How many s, p and d electrons does Ta⁶³⁺ have?

Ta⁶³⁺ (neon-like tantalum) has 10 electrons and a fixed nucleus, with H = Σᵢ(−½∇ᵢ² − 73/rᵢ) + W (continuum, nonrelativistic, atomic units), where W sums 1/rᵢⱼ over 45 pairs. Let n count the electrons with orbital angular momentum l. Bound ⟨n⟩ in an exact ground state, of energy E.

Bounds are rounded outwards (lower ones down, upper ones up). The gap and percentages come from the printed numbers.

The Hartree–Fock determinant 1s² 2s² 2p⁶ ¹S gives E ≤ −10033. So for any number t, a lower bound L on H + tn gives, in the ground state, t⟨n⟩ ≥ L − E ≥ L + 10033. Smearing the 10 electrons to Gaussians of width s lowers their repulsion, and their difference from a screening charge (charges q shaped like exp(−r²/a²)) has a positive Coulomb energy. Dropping that square gives Onsager's inequality W ≥ Σᵢu(rᵢ) − D, with u(r) = maxₛ[Σq erf(r/√(a² + s²))/r − 1/(√(2π)s)] and D = ΣΣqq′/√(π(a² + a′²)). That leaves independent electrons, whose lowest levels we add up. At t = 0, (q, a) = (1.4, 0.019), (3.79, 0.049), (4.79, 0.09) gives D ≤ 655.90 (the unrounded sum of self-energies near 41.2, 117, 102 and cross terms near 114, 82.3, 200). At a few radii, with one term for each Gaussian and the smeared electron's self-energy last, adding the terms as rounded:

r | best s | u(r) | screened charge 73 − ru
0.01 | 0.014 | 63 + 83 + 59 − 28 = 177 | 71.2
0.02 | 0.017 | 51 + 79 + 58 − 23 = 165 | 69.7
0.05 | 0.027 | 27.1 + 60.2 + 52.5 − 14.8 = 125.0 | 66.8
0.1 | 0.047 | 13.9 + 36.5 + 40.1 − 8.5 = 82.0 | 64.8
0.2 | 0.10 | 7.0 + 18.7 + 23.1 − 4.0 = 44.8 | 64.0

Lower bounds on the filled levels of −½∇² − 73/r + u are 1s² −2501.59, 2s² −567.96, 2p⁶ −556.82, so E ≥ −9480.02 − 655.90 ≥ −10136. That gap, 103 or 1.0% of the upper bound's size, gets divided by t, so t can't be small, while a large t distorts the atom.

The term tn shifts every level of one l by t, so t > 0 bounds the count from below and t < 0 from above. Each time the screening is refitted and the levels are refilled. An l that the determinant leaves empty is only lowered. The table has the best t of a round series, and, if that gives information, a smaller and a larger one.

l | t | L | count
s | 150 | −9536 | ≥ 3.31
s | 300 | −8936 | ≥ 3.65
s | 700 | −8072 | ≥ 2.80
s | −150 | −10736 | ≤ 4.69
s | −300 | −11336 | ≤ 4.35
s | −700 | −14605 | ≤ 6.54
p | 150 | −9236 | ≥ 5.31
p | 300 | −8336 | ≥ 5.65
p | 700 | −8145 | ≥ 2.69
p | −150 | −11036 | ≤ 6.69
p | −300 | −11936 | ≤ 6.35
p | −700 | −15072 | ≤ 7.20
d | −150 | −10136 | ≤ 0.69
d | −300 | −10136 | ≤ 0.35
d | −700 | −13027 | ≤ 4.28

With the s levels lowered by 300, (q, a) = (1.4, 0.019), (3.78, 0.049), (4.79, 0.09) gives D ≤ 654.45 and, per electron, the lower bounds 1s² −2801.79, 2s² −868.07, 2p⁶ −556.95, so H + tn ≥ −10681.42 − 654.45 ≥ −11336. The filling is that of t = 0. Hence the s count is ≤ (−11336 + 10033)/(−300) ≤ 4.35.

With the p levels lowered by 300, (q, a) = (1.4, 0.019), (3.78, 0.049), (4.79, 0.09) gives D ≤ 654.45 and, per electron, the lower bounds 1s² −2501.79, 2p⁶ −856.95, 2s² −568.07, so H + tn ≥ −11281.42 − 654.45 ≥ −11936. The filling is that of t = 0. Hence the p count is ≤ (−11936 + 10033)/(−300) ≤ 6.35.

With the d levels lowered by 300, (q, a) = (1.4, 0.019), (3.78, 0.049), (4.79, 0.09) gives D ≤ 654.45 and, per electron, the lower bounds 1s² −2501.79, 2s² −568.07, 2p⁶ −556.95, so H + tn ≥ −9481.42 − 654.45 ≥ −10136. The filling is that of t = 0. Hence the d count is ≤ (−10136 + 10033)/(−300) ≤ 0.35.

Taking the best rows, and that each count lies between 0 and 10:

l | determinant | certified
s | 2 + 2 | 3.65 to 4.35
p | 6 | 5.65 to 6.35
d | 0 | 0.00 to 0.35

The lower bounds account for 9.30 of the 10 electrons, or 93%. The table shows a positive mean count for s and p, and leaves that open for d.